Two qubits, and two modes with transverse coupling

With Pauli matrices X, Y, Z and untruncated oscillators a and b, in units of a's quantum,
H = 0.5(Z₁ + Z₂) + a†a + 1.5b†b + 0.6X₂(a + a†) + 0.4(X₁ + X₂)(b + b†).
Bound the ground energy E from below, by sums of squares and by constraints on the ground state's moments.

Bounds are rounded outwards (lower ones down, upper ones up). Gaps and percentages come from the printed numbers, unless stated otherwise.

H is real and commutes with Z₁Z₂(−1)^(a†a + b†b). A Ritz state with up to 10 quanta gives E ≤ −1.36274674, which is S ≈ 0.363 below the uncoupled level at −1.000. Dropping the squares A†A with A = 0.6X₂ + a and 1.5A†A with A = (4/15)(X₁ + X₂) + b leaves −43/75 + 0.5(Z₁ + Z₂) − (16/75)X₁X₂, so E ≥ −1.5959, a gap of 0.64 S.

Any other squares A†A may be dropped too, if what remains acts on the qubits alone. Letting A combine a, a†, b, b† and qubit operators of the same symmetry gives −1.3930, closing 87% of that gap. Further terms in A, the best pair first, with the runners-up in brackets:
Z₂a and Z₂a†: −1.3704, 97% closed (in their place, the pair with Z₁Z₂a would reach about −1.3724 and that with Y₁Y₂a −1.3837).
X₁X₂b and X₁X₂b†: −1.3681, 98% closed (in their place, the pair with Z₁Z₂b would reach about −1.3684 and that with Z₂b −1.3688).
X₁X₂a and X₁X₂a†: −1.3672, 98% closed (in their place, the pair with Y₁Y₂b would reach about −1.3673 and that with iX₁Y₂a −1.3673).
iY₁X₂a and iY₁X₂a†: −1.3659, 99% closed (in their place, the pair with Y₁Y₂a would reach about −1.3662 and that with Y₁Y₂b −1.3662).
Z₂b and Z₂b†: −1.3651, 99% closed (in their place, the pair with iX₁Y₂b would reach about −1.3652 and that with iY₁X₂b −1.3653).

Pruned and rounded, such a certificate is H = R + Σ Qᵢⱼvᵢ†vⱼ, with Q positive semidefinite and given by its lower triangle:
v = (X₁, iY₁, X₂, iY₂, a, a†, b, b†, Z₂a, Z₂a†),
Q = [0.33; −0.25, 0.225; 0, 0.031, 0.313; 0.016, 0, −0.269, 0.432; 0.003, −0.005, −0.002, 0.01, 0.016; −0.003, −0.005, 0.049, −0.048, 0, 0.015; 0.334, −0.072, 0.356, −0.06, −0.017, −0.001, 1.458; 0.066, −0.072, 0.044, −0.06, 0.001, 0.017, 0, 0.042; −0.008, 0.005, −0.125, 0.485, 0.019, 0, 0.024, −0.012, 0.941; 0.008, 0.005, −0.067, 0.068, 0, −0.019, 0.012, −0.024, 0, 0.028].
Expanding reproduces H's terms with oscillators, for example:
X₂a: −0.002 + 0.049 + 0.485 + 0.068 = 0.6
X₁b: 0.334 + 0.066 = 0.4
X₂b: 0.356 + 0.044 = 0.4
a†a: 0.016 + 0.015 + 0.941 + 0.028 = 1
b†b: 1.458 + 0.042 = 1.5
X₁a: 0.003 − 0.003 = 0
iY₁a: 0.005 − 0.005 = 0
iY₂a: 0.125 − 0.067 − 0.01 − 0.048 = 0
iY₁b: 0.072 − 0.072 = 0
iY₂b: 0.06 − 0.06 = 0
What remains is R = −1.385, so E ≥ −1.385. This short version closes 90% of the first gap.

Allowing every A that is linear in the oscillators is the same as minimizing ⟨H⟩ over moments of degree 2 with all ⟨A†A⟩ ≥ 0, and gives −1.3647. An eigenstate also has ⟨[H, O]⟩ = 0, which that optimum violates. Of the most violated cases, these four gain most, with shares from unrounded bounds:
[H, X₁X₂a²] = −1.2X₁a − 2X₁X₂a² + i(X₁Y₂a² + Y₁X₂a²) has the mean 0.065. Imposed alone, it closes 22% of what is left.
[H, Z₁X₂a] = −0.6Z₁ − Z₁X₂a + iZ₁Y₂a − 0.8i(Y₁X₂ab + Y₁X₂b†a) has the mean −0.019. Imposed alone, it closes 10% of what is left.
[H, X₁a] = −0.6X₁X₂ − X₁a + iY₁a has the mean −0.017. Imposed alone, it closes 8.7% of what is left.
[H, X₁Z₂a] = −0.6iX₁Y₂ − X₁Z₂a + iY₁Z₂a − 1.2i(X₁Y₂a² + X₁Y₂a†a) − 0.8i(X₁Y₂ab + X₁Y₂b†a) has the mean −0.023. Imposed alone, it closes 8.3% of what is left.
A ground state has ⟨O†[H, O]⟩ ≥ 0 as well, since O cannot lower its energy. The cases that limit the fourth moments are
O = a²: ⟨1.2X₂a†²a + 2a†²a²⟩ ≤ 0.
O = ab: ⟨0.4(X₁a†b†a + X₂a†b†a) + 0.6X₂a†b†b + 2.5a†b†ab⟩ ≤ 0.
O = b²: ⟨0.8(X₁b†²b + X₂b†²b) + 3b†²b²⟩ ≤ 0.

In the table O runs over the products whose commutator fits the degree, and ⟨Oᵢ†[H, Oⱼ]⟩ is a positive matrix.
constraints | moments | lower bound | gap/S | time
degree 2: squares | 65 | −1.3647 | 0.0054 | 20 ms
and [H, O] | 65 | −1.36353 | 0.0022 | 20 ms
and O†[H, O] | 65 | −1.36341 | 0.0018 | 60 ms
degree 4: squares alone | 291 | −1.3647 | 0.0054 | 0.3 s
and O†[H, O] for O = a², ab, b² | 291 | −1.362769 | 6.1e-5 | 0.2 s
and [H, O] | 291 | −1.3627555 | 2.4e-5 | 0.3 s
and O†[H, O] | 291 | −1.36274675* | 2.8e-8 | 1 s
*Proved, but the solver was too inaccurate to tell whether these constraints give more.
Squares of degree 4 alone gain nothing, as their quartic terms cannot cancel. The solver's residuals are bounded with the ground state's ‖aᵏψ‖ ≤ 0.6ᵏ and ‖bᵏψ‖ ≤ (8/15)ᵏ, which follow from taking those powers for O. Maximizing ⟨H⟩ under the last row's constraints gives E ≤ −1.3627467 with no trial state.

With ⟨H⟩ held below the Ritz bound, the sixth row encloses these moments of the equal mixture of ground states:
moment | first row's optimum (uncertified) | proved
⟨Z₁⟩ | −0.911 | [−0.9096, −0.9095]
⟨Z₂⟩ | −0.716 | [−0.7193, −0.7191]
⟨X₂a⟩ | −0.399 | [−0.3890, −0.3889]
⟨X₁b⟩ | −0.233 | [−0.2342, −0.2341]
⟨X₂b⟩ | −0.257 | [−0.2565, −0.2564]
⟨a²⟩ | 0.240 | [0.2333, 0.2334]
⟨a†a⟩ | 0.171 | [0.1618, 0.1619]
⟨b†b⟩ | 0.099 | [0.0993, 0.0994]